Relaxation rate of a birth–death process with stimulated and spontaneous emission

A count n = 0, 1, 2, … rises by one at rate b(n) = 12n²/(n² + 9) + 0.25(n + 1) (cooperative self-activation + stimulated and spontaneous emission) and falls by one at rate d(n) = 4n (decay). Bound the generator's gap Δ, with no cut-off on n.

Bounds are rounded outwards (lower ones down, upper ones up), and the constant B in Hardy's inequality is rounded up. Percentages come from the printed bounds.

For any observable f, the differences f(n+1) − f(n) decay under a tridiagonal matrix whose row n is −d(n), a(n) = b(n) + d(n+1), −b(n+1). Constants drop out, so its lowest level is Δ. A positive trial vector with successive ratios v(n) gives Chen's Barta-type bound Δ ≥ inf κ(n), κ = a(n) − d(n)/v(n−1) − b(n+1)v(n).
With v = 1, κ = (15n⁴ + 30n³ + 285n² − 594n + 918)/[4(n² + 9)(n² + 2n + 10)], and runs 2.55, 327/260, 75/52, 2.07, 2.61, 2.97, …. Its least value is at n = 1, so Δ ≥ 327/260.

From π(n+1)/π(n) = b(n)/d(n+1), the equilibrium π runs 0.922, 0.058, 0.012, 0.0045, …, with median 0. Hardy's inequality gives Δ ≥ 1/(4B), where B is the largest product of a tail's probability and the resistance Σ1/(πb) between it and the median. From the unrounded π, the largest is 0.07790 × 4.338 for n ≥ 1. So Δ ≥ 1/(4 × 0.338) ≥ 0.739.

To force κ ≥ x, take p(n) = b(n+1)v(n) from the pivots p(n) = a(n) − x − b(n)d(n)/p(n−1). Long values of b, d and a are shown to five digits, but used unrounded:
n | b | d | a | p at x = 2.04, rounded down | at 2.06, up
0 | 0.25 | 0 | 4.25 | 2.21 | 2.19
1 | 1.7 | 4 | 9.7 | 4.58 | 4.54
2 | 231/52 | 8 | 855/52 | 6.64 | 6.56
3 | 7 | 12 | 23 | 8.3 | 8.14
4 | 8.93 | 16 | 28.93 | 9.67 | 9.32
5 | 351/34 | 20 | 1167/34 | 10.9 | 10.2
6 | 11.35 | 24 | 39.35 | 12.3 | 10.6
7 | 352/29 | 28 | 1280/29 | – | 10.1
8 | 3729/292 | 32 | 48.771 | – | 6.25
9 | 13.3 | 36 | 53.3 | – | −25.3
As p(6) ≥ b(7), continue with v = 1. Then κ(7 + j) − 2.04 ≥ (171j⁴ + 5130j³ + 60705j² + 311850j + 562014)/[100(j² + 16j + 73)(j² + 14j + 58)] ≥ 0, so Δ ≥ 2.04. The pivot −25.3 shows that a finite block has a level at or below 2.06, so Δ ≤ 2.06.

The same two tests, with x optimized:
pivots kept | tail v | Δ ≥ | Δ ≤ | width over the best upper bound | seconds
2 | 21/20 | 1.47 | 3.21 | 85% | 0.2
4 | 1 | 1.978 | 2.42 | 22% | 0.2
6 | 1 | 2.034 | 2.147 | 5.5% | 0.2
9 | 1 | 2.05022 | 2.0581 | 0.38% | 0.2
11 | 1 | 2.05089 | 2.05181 | 0.045% | 0.2
13 | 1 | 2.05095 | 2.05104 | 0.0044% | 0.2
15 | 1 | 2.05095 | 2.05097 | <0.001% | 0.2

So 2.05095 ≤ Δ ≤ 2.05097, a width of under 0.001% of the upper bound. Hardy reaches 36% of that bound, and v = 1 reaches 61%. The test function n has ⟨b⟩/Var n ≈ 0.449/0.217, about 1.01 times that bound (uncertified).